The head of the 3 ← 0 band of ⁶⁹Ga¹²⁷I

For the ¹Σ⁺ state of ⁶⁹Ga¹²⁷I, let ρ = r/(2.587 Å) > 0 be the scaled bond length and z = 1 − 1/ρ. At rotational quantum number J, in cm⁻¹,

H_J = 0.05639(−d²/dρ² + J(J + 1)/ρ²) + V, V = 217600z² − 243000z³ − 132000z⁴ − 1266000z⁵ + 15000000z⁶.

The constant B = 0.05639 belongs to the reduced mass 44.666 u. V was fitted to CCSD(T)/def2-TZVPP energies from 2.38 to 2.96 Å (rms error 0.8 cm⁻¹ about its unrounded minimum) and made to keep a single well outside that range; the rounded numbers define H_J.

Its eigenvalues are E(v, J), v = 0, 1, …. The R branch has lines R(J) = E(3, J + 1) − E(0, J). Find a J at which they stop rising and turn back, and prove it. All claims are about this model, not about experiment.

Bounds, including derived ones, are rounded outwards (lower ones down, upper ones up). Widths come from the rounded bounds, not all of which are printed.

An uncertified grid solution has rotational constants B₀ = 0.0562985 and B₃ = 0.0557438. With m = J + 1 the lines are then near 658.26 + 0.1120423m − 0.0005547m², highest at J ≈ 100.0. The centrifugal term −4Dm³, with D = 0.05639²/217600 = 1.46×10⁻⁸, moves this to 98.4, and the grid's own lines peak at J = 98. A proof needs opposite signs for

R(98) − R(97) = E(3, 99) − E(3, 98) − E(0, 98) + E(0, 97),
R(99) − R(98) = E(3, 100) − E(3, 99) − E(0, 99) + E(0, 98).

Upper bounds alone decide neither. Sharp lower bounds up to v = 3 need a rough one on v = 4. Sturm's theorem gives V ≥ 179000(z − 0.0009)² − 1 on z < 1. This Kratzer potential has the exact levels 179000·0.9991²·(1 − g/n²) − 1, with g = 179000/0.05639 = 3174321.69 and n = v + ½ + √(g + (J + ½)²). Hence E(4, 97) ≥ 1427.6 (n = 1788.828428), E(4, 98) ≥ 1438.5 (n = 1788.883350), E(4, 99) ≥ 1449.5 (n = 1788.938830) and E(4, 100) ≥ 1460.6 (n = 1788.994869).

At J = 99, the 4 functions ρ^(1948.4 + k) exp(−1936ρ), k = 0, 1, 2, 3, have Ritz values θ = 666.56340, 885.25428, 1102.89640, 1319.52174, rounded up. The residuals (H − θᵢ)φᵢ of the Ritz vectors have the Gram matrix

G ≈ [0.416247, −3.16999, 0.208541, 0.254410; −3.16999, 24.3791, −4.80746, 1.68069; 0.208541, −4.80746, 62.3233, −13.2071; 0.254410, 1.68069, −13.2071, 123.731].

The distances to 1449.5 are d = 782.937, 564.246, 346.604, 129.978. Lehmann's lower bounds are the eigenvalues of the matrix form of Temple's formula,

θᵢδᵢⱼ − Gᵢⱼ/√(dᵢdⱼ) ≈ [666.56287, 0.00477, −0.00040, −0.00080; 0.00477, 885.21107, 0.01087, −0.00621; −0.00040, 0.01087, 1102.71658, 0.06222; −0.00080, −0.00621, 0.06222, 1318.56980],

namely E(0, 99) ≥ 666.56286, E(1, 99) ≥ 885.21106, E(2, 99) ≥ 1102.71656 and E(3, 99) ≥ 1318.56981.

The table's first two rows take their upper bounds from ρ^1948.4 to ρ^1951.4, times exp(−1936ρ), and each later row adds one power at either end. Widths of enclosures are relative to 2B = 0.11278, the spacing of lines near the band's origin. Bounds that are not printed are kept to 7 decimals. Lehmann's times leave out optimizing the Kratzer potential and the exponents.

lower bounds | width of E(0, 99) | width of E(3, 99) | R(98) − R(97) | R(99) − R(98) | time
Kratzer | 10900% | 60600% | [−81, 81] | [−81, 81] | 200 ms
Lehmann, 4 functions | 0.48% | 844% | [−1.0, 1.0] | [−1.0, 1.0] | 30 ms
Lehmann, 6 functions | 0.0012% | 832% | [−1.0, 1.0] | [−1.0, 1.0] | 30 ms
Lehmann, 8 functions | 8.9×10⁻⁵% | 0.75% | [0.0001, 0.0019] | [−0.0011, 0.0007] | 40 ms
Lehmann, 10 functions | 8.9×10⁻⁵% | 0.0067% | [0.000971, 0.000986] | [−0.000177, −0.000160] | 40 ms
Lehmann, 12 functions | 8.9×10⁻⁵% | 0.00044% | [0.0009784, 0.0009795] | [−0.0001690, −0.0001679] | 50 ms

Both signs are first decided with 10 functions. The last row gives

J | E(0, J) | E(3, J + 1) | R(J)
97 | [644.4931816, 644.4931817] | [1308.3523693, 1308.3523697] | [663.8591876, 663.8591881]
98 | [655.4726060, 655.4726061] | [1319.3327726, 1319.3327731] | [663.8601665, 663.8601671]
99 | [666.5629233, 666.5629234] | [1330.4229215, 1330.4229219] | [663.8599981, 663.8599986]

So the R branch of ⁶⁹Ga¹²⁷I turns back at J = 98, about 5.60 cm⁻¹ above the band's origin. The rigid estimate 100.0 is 2 lines too late, and the corrected one, 98.4, names the right line.

Gaps and ratios use the printed bounds unless stated. Intermediate decimals and uncertified values are each rounded from full precision, but the formula for the lines and both estimates of J use the printed constants.